Casimir bounds for spins 1 on a triply bridged pair of tetrahedra

All 8 sites have spin s = 1. H = Σ J Sᵢ·Sⱼ over 15 bonds:
J = 4 on 2–7, 3–6, 4–5
J = 1 on 1–2, 1–3, 1–4, 2–3, 2–4, 3–4, 5–6, 5–7, 5–8, 6–7, 6–8, 7–8
Bound E₀, the lowest of its 6561 energies, by splitting H into solvable pieces.

Bounds are rounded outwards (lower ones down, upper ones up). Gaps, the slack and its shares come from the printed numbers.

If H is a sum of pieces, E₀ is at least the sum of their lowest eigenvalues. S(A) sums the spins on the sites A, so S(A)² = Σ s(s+1) + 2Σ Sᵢ·Sⱼ. Two such spins of sizes a and b, coupled to c (written a ⊗ b → c), have S(A)·S(B) = [c(c+1) − a(a+1) − b(b+1)]/2. Images are under the 12 symmetries generated by (3 4)(5 6), (2 3)(6 7) and (1 8)(2 5)(3 6)(4 7).

Minimizing each bond, E₀ ≥ −12×1×(1 + 1) − 3×4×1×(1 + 1) = −48. That would need S₂·S(1,3,4,7) = −4×2 = −8, below its minimum −5.

A star is a site with some of its neighbours. A linear program shares the couplings among stars:
  S₂·S(1,7) ≥ −1×(2 + 1) = −3; likewise S₃·S(1,6), S₄·S(1,5), S₅·S(4,8), S₆·S(3,8) and S₇·S(2,8)
  0.5 S₂·S(3,7) ≥ −0.5×1×(2 + 1) = −1.5 [12 images]
Pairs in several pieces get their full J: 2×0.5 = 1 on 2–3; 2×1 + 4×0.5 = 4 on 2–7 (and pairs equivalent by symmetry). So E₀ ≥ −6×3 − 12×1.5 = −36. No weights do better: ⟨Sᵢ·Sⱼ⟩ = −1 on 1–2, 1–3, 1–4, 2–3, 2–4, 3–4, 5–6, 5–7, 5–8, 6–7, 6–8, 7–8; −2 on 2–7, 3–6, 4–5 obeys all such inequalities at this energy. But it makes S(1,2,3,4)² = 8 + 2×(−6×1) = −4, below its minimum 0.

Adding triangles and tetrahedra:
  0.5 S(1,2,3,4)² ≥ 0; likewise S(5,6,7,8)²
  4 S₂·S₇ ≥ −4×1×(1 + 1) = −8; likewise S₃·S₆ and S₄·S₅
Subtract the squares' s(s+1) terms, 4×2 = 8. So E₀ ≥ −3×8 − 8 = −32. Bicliques such as S(1,2)·S(3,4) gain nothing.

S(A)², S(B)² and S(A)·S(B) commute, so mixed pieces are solvable too, bonded or not:
  (1/3) S₂·S(1,3,4,7) + (1/18) S(1,3,4,7)² is least at 1 ⊗ 3 → 2: (1/3)×(−4) + (1/18)×12 = −2/3 [6 images]
  −(1/3) S₁·S(5,6,7) + (1/12) S(5,6,7)² is least at 1 ⊗ 2 → 3: −(1/3)×2 + (1/12)×6 = −1/6 [2 images]
  (1/3) S(1,8)·S(2,7) + (5/3) S(2,7)² is least at 2 ⊗ 0 → 2: (1/3)×0 + (5/3)×0 = 0 [3 images]
  −(1/9) S₂·S(5,6,8) + (1/36) S(5,6,8)² is least at 1 ⊗ 2 → 3: −(1/9)×2 + (1/36)×6 = −1/18 [6 images]
Pairs in several pieces get their full J: 2×1/3 + 2×1/9 + 2×1/18 = 1 on 1–2; 1/3 + 1/9 − 1/9 − 1/3 = 0 on 1–5; 2×1/3 + 1/6 + 1/9 + 1/18 = 1 on 2–3; 2×1/9 − 2×1/9 = 0 on 2–5; 10/3 + 2×1/3 = 4 on 2–7 (and pairs equivalent by symmetry). Subtract the squares' s(s+1) terms, (37/3)×2 = 74/3. So E₀ ≥ −6×2/3 − 2×1/6 − 6×1/18 − 74/3 = −88/3.

Any state's mean energy bounds E₀ from above. A collinear state with 2, 3, 5, 8 down frustrates 1–4, 2–3, 5–8, 6–7 and gives −3×4 − 8×1 + 4×1 = −16. In a coupled state Sᵢ acts as gᵢS(A) (projection theorem), with g = 1 at first. Joining A to B adds the energy K times the product S(A)·S(B), where K = Σ J gᵢgⱼ over the bonds between them:
  Align S(1,7) to 2: g = 1/2.
  Align S(2,8) to 2: g = 1/2.
  S(1,7) with S(2,8), 2 ⊗ 2 → 0: product (0 − 6 − 6)/2 = −6, K = 2×1×(1/2)×(1/2) + 4×(1/2)×(1/2) = 1.5, energy −9.
  S₄ with S₅, 1 ⊗ 1 → 0: product (0 − 2 − 2)/2 = −2, K = 4, energy −8.
  S₃ with S₆, 1 ⊗ 1 → 0: product (0 − 2 − 2)/2 = −2, K = 4, energy −8.
So E₀ ≤ −9 − 2×8 = −25, with S = 0.

method | certified E₀ | relative gap to −27.029
15 bonds | ≥ −48.000 | 78%
+ 74 stars | ≥ −36.000 | 33%
+ 10 triangles and tetrahedra | ≥ −32.000 | 18%
+ 9 bicliques | ≥ −32.000 | 18%
17 pieces as above | ≥ −29.334 | 8.5%
SDP, ⟨O†O⟩ ≥ 0 for O linear in the spins (6 moments, <0.1 s) | ≥ −32.001 | 18%
SDP, O quadratic (59 moments, <0.1 s) | ≥ −27.229 | 0.74%
collinear | ≤ −16.000 | 41%
coupled | ≤ −25.000 | 7.5%
diagonalization (blocks ≤ 280, <0.1 s) | −27.030 to −27.029 | 0

Uncertified ⟨Sᵢ·Sⱼ⟩, averaged over images, in the ground state (coupled state in brackets): −0.514 (−0.500) on 1–2, −0.243 (0.000) on 2–3, −1.874 (−1.833) on 2–7. The last split's slack, −27.029 + 29.334 = 2.305, divides among its pieces by how far their means in that state (from unrounded correlations) exceed their minima:
piece | mean | minimum | share with images
(1/3) S(1,8)·S(2,7) + (5/3) S(2,7)² | 0.37 | 0 | 48%
(1/3) S₂·S(1,3,4,7) + (1/18) S(1,3,4,7)² | −0.558 | −2/3 | 28%
−(1/9) S₂·S(5,6,8) + (1/36) S(5,6,8)² | −0.001 | −1/18 | 14%
−(1/3) S₁·S(5,6,7) + (1/12) S(5,6,7)² | −0.06 | −1/6 | 9%
Rounding makes the shares total 99%.

Diagonalization finds S = 0 for the ground state. It puts other total spins, led by 1, above −26.639, so at least 0.39 higher.